Bosons with three-body repulsion on the rectangular lattice at filling 1/2

Each site of the infinite rectangular lattice holds any number of bosons, n = b†b. A site has 2 horizontal bonds and 2 vertical bonds.
H = −Σ_horizontal K_ij − 2 Σ_vertical K_ij + Σ u_i, with K_ij = b_i†b_j + h.c. and u = ¾n(n − 1) + (4/3)n(n − 1)(n − 2).
Bound e, the lowest energy per site at mean density ⟨n⟩ = 1/2.

Bounds and percentage ranges are rounded outwards (lower ends down, upper ends up). Gaps and other percentages come from the printed numbers.

Anderson's bound writes H as a sum of overlapping cluster Hamiltonians h, each at least its lowest level. A chemical potential handles the density: replacing u by v = u + 5.3n shifts e by 2.65. Each h conserves N = Σ n, so small N can be diagonalized (levels at or near the minimum are rounded down, to certified floors). For the tail of large N, h is bounded by a sum of one-site floors, since ±K_ij ≤ n_i + n_j.
A horizontal bond has h = −K₁₂ + (1/6)(v₁ + v₂). On |1, 1⟩, |2, 0⟩ (symmetrized) it is [53/30, −2; −2, 121/60]. For N = 0…2 the lowest levels are 0, −0.1167, −0.112. For whole n the floor is (2/9)n³ − (13/24)n² + (73/360)n ≥ 0.13n − 37/150 on each end, so h ≥ 0.13N − 37/75, which is at least −0.1034 from N = 3 on.
A vertical bond has 2 times the h of a horizontal bond.
So e ≥ −2.65 − 0.1167 − 0.2334 ≥ −3.001.

For the star of bonds around a site, let h be 0.56u + 2.67n at the centre, plus the mean of 0.16u + 0.85n − K over its 2 horizontal neighbours, plus the mean of 0.28u + 1.78n − 2K over its 2 vertical neighbours. For N = 0…6 the lowest levels are 0, −0.144, −0.2262, −0.2263, −0.137, 0.049, 0.344, and none is below 0.769 from there to N = 9. For whole n the floor is (56/75)n³ − 1.82n² + (223/300)n ≥ 0.6n − 1.02 on the centre, (8/75)n³ − 0.26n² + (47/600)n ≥ 0.6n − 1.23 on each of 2 tips and (14/75)n³ − 0.455n² + (19/120)n ≥ 0.6n − 1.21 on each of 2 tips, so h ≥ 0.6N − 5.9, which is at least 0.1 from N = 10 on. The stars add up to H with u replaced by u + 5.3n, so e ≥ −2.65 − 0.2263 ≥ −2.877.

Trial states bound e from above. The best Gutzwiller product of one-site states that was found has probabilities P(0), P(1), … ≈ 0.581, 0.342, 0.072, 0.005, <0.001, … with |⟨b⟩| = 0.70. From its unrounded amplitudes, on-site energy 0.1665 and hopping −2.9418 give e ≤ −2.775. Products of clusters of 2 sites, holding 1/2 of the vertical bonds, give −2.780. Those of 4 sites, holding 3/4 of the vertical bonds, give −2.784.

In the table, a cluster's bonds first have equal weights within a class, each with its share of its ends. Then each u, n and bond gets its own weight. The chemical potential is optimized for every entry. Sectors up to the listed N are certified one by one, on symmetric states, which hold the lowest level by Perron–Frobenius. A double star is a bond and every bond that touches it. 'With all neighbours' adds every adjacent site, and all bonds among them. Gaps from the reweighted bounds to −2.784 are relative to T = 2.94, the size of the hopping energy in the cluster product.
clusters | sites | N ≤ | states in the largest sector | e ≥ (equal) | e ≥ (reweighted) | gap | seconds
bonds | 2, 2 | 24 | 13 | −3.001 | −3.001 | 7.4% | 0.3
4-rings | 4 | 6 | 24 | −2.914 | −2.914 | 4.4% | 0.05
stars | 5 | 9 | 245 | −2.877 | −2.877 | 3.2% | 0.5
two 4-rings on one bond | 6, 6 | 11 | 1120 | −2.875 | −2.871 | 3.0% | 2
double stars | 8, 8 | 14 | 20726 | −2.856 | −2.850 | 2.2% | 10
bonds with all neighbours | 8, 8 | 14 | 30084 | −2.854 | −2.850 | 2.2% | 17

Once averaged over the lattice's symmetries, a state has the same ⟨n⟩, ⟨u⟩ and ⟨K⟩ throughout each class, and reweighting exploits that. The optimum of the equally weighted bonds with all neighbours has these uncertified averages:
part | averages | its best share of the class's u or K
α: 2 sites of degree 4 | ⟨n⟩ = 0.50, ⟨u⟩ = 0.122 | 0.01
β: 2 sites of degree 1 | ⟨n⟩ = 0.50, ⟨u⟩ = 0.107 | <0.01
γ: 4 sites of degree 2 | ⟨n⟩ = 0.50, ⟨u⟩ = 0.117 | 0.01
1 horizontal bond α–α | ⟨K⟩ = 0.98 | 0.02
2 horizontal bonds α–β | ⟨K⟩ = 0.99 | 0.01
4 vertical bonds α–γ | ⟨K⟩ = 0.99 | 0.02
2 horizontal bonds γ–γ | ⟨K⟩ = 0.99 | <0.01
δ: 2 sites of degree 4 | ⟨n⟩ = 0.49, ⟨u⟩ = 0.120 | 0.65
ε: 4 sites of degree 2 | ⟨n⟩ = 0.51, ⟨u⟩ = 0.110 | 0.21
ζ: 2 sites of degree 1 | ⟨n⟩ = 0.49, ⟨u⟩ = 0.106 | 0.12
1 vertical bond δ–δ | ⟨K⟩ = 0.98 | 0.46
4 horizontal bonds δ–ε | ⟨K⟩ = 0.98 | 0.97
2 vertical bonds δ–ζ | ⟨K⟩ = 0.98 | 0.44
2 vertical bonds ε–ε | ⟨K⟩ = 1.01 | 0.08
After reweighting, ⟨u⟩ = 0.110 to 0.120 on sites, ⟨K⟩ = 0.99 on horizontal bonds and ⟨K⟩ = 0.99 on vertical bonds. Leaving the weights of n, of u or of the bonds unoptimized gives −2.853, −2.853 or −2.853. With all weights free, also making equivalent sites agree on every P(n) up to n = 4 adds nothing visible. Thus −2.850 ≤ e ≤ −2.784, and the Gutzwiller bound is too high by 0.30% to 2.6% of T.

With the hopping scaled by s, using reweighted two 4-rings on one bond:
s | e ≥ | Gutzwiller e ≤ | its largest |⟨b⟩|
1/4 | −0.657 | −0.606 | 0.68
1/2 | −1.388 | −1.316 | 0.69
3/4 | −2.128 | −2.042 | 0.70
5/4 | −3.617 | −3.512 | 0.70
3/2 | −4.363 | −4.252 | 0.70
2 | −5.859 | −5.737 | 0.70
As e is concave in s, the true hopping energy at s = 1 is at least (−5.859 + 2.784)/1 = −3.075 and at most (−2.784 + 0.657)/0.75 = −2.836.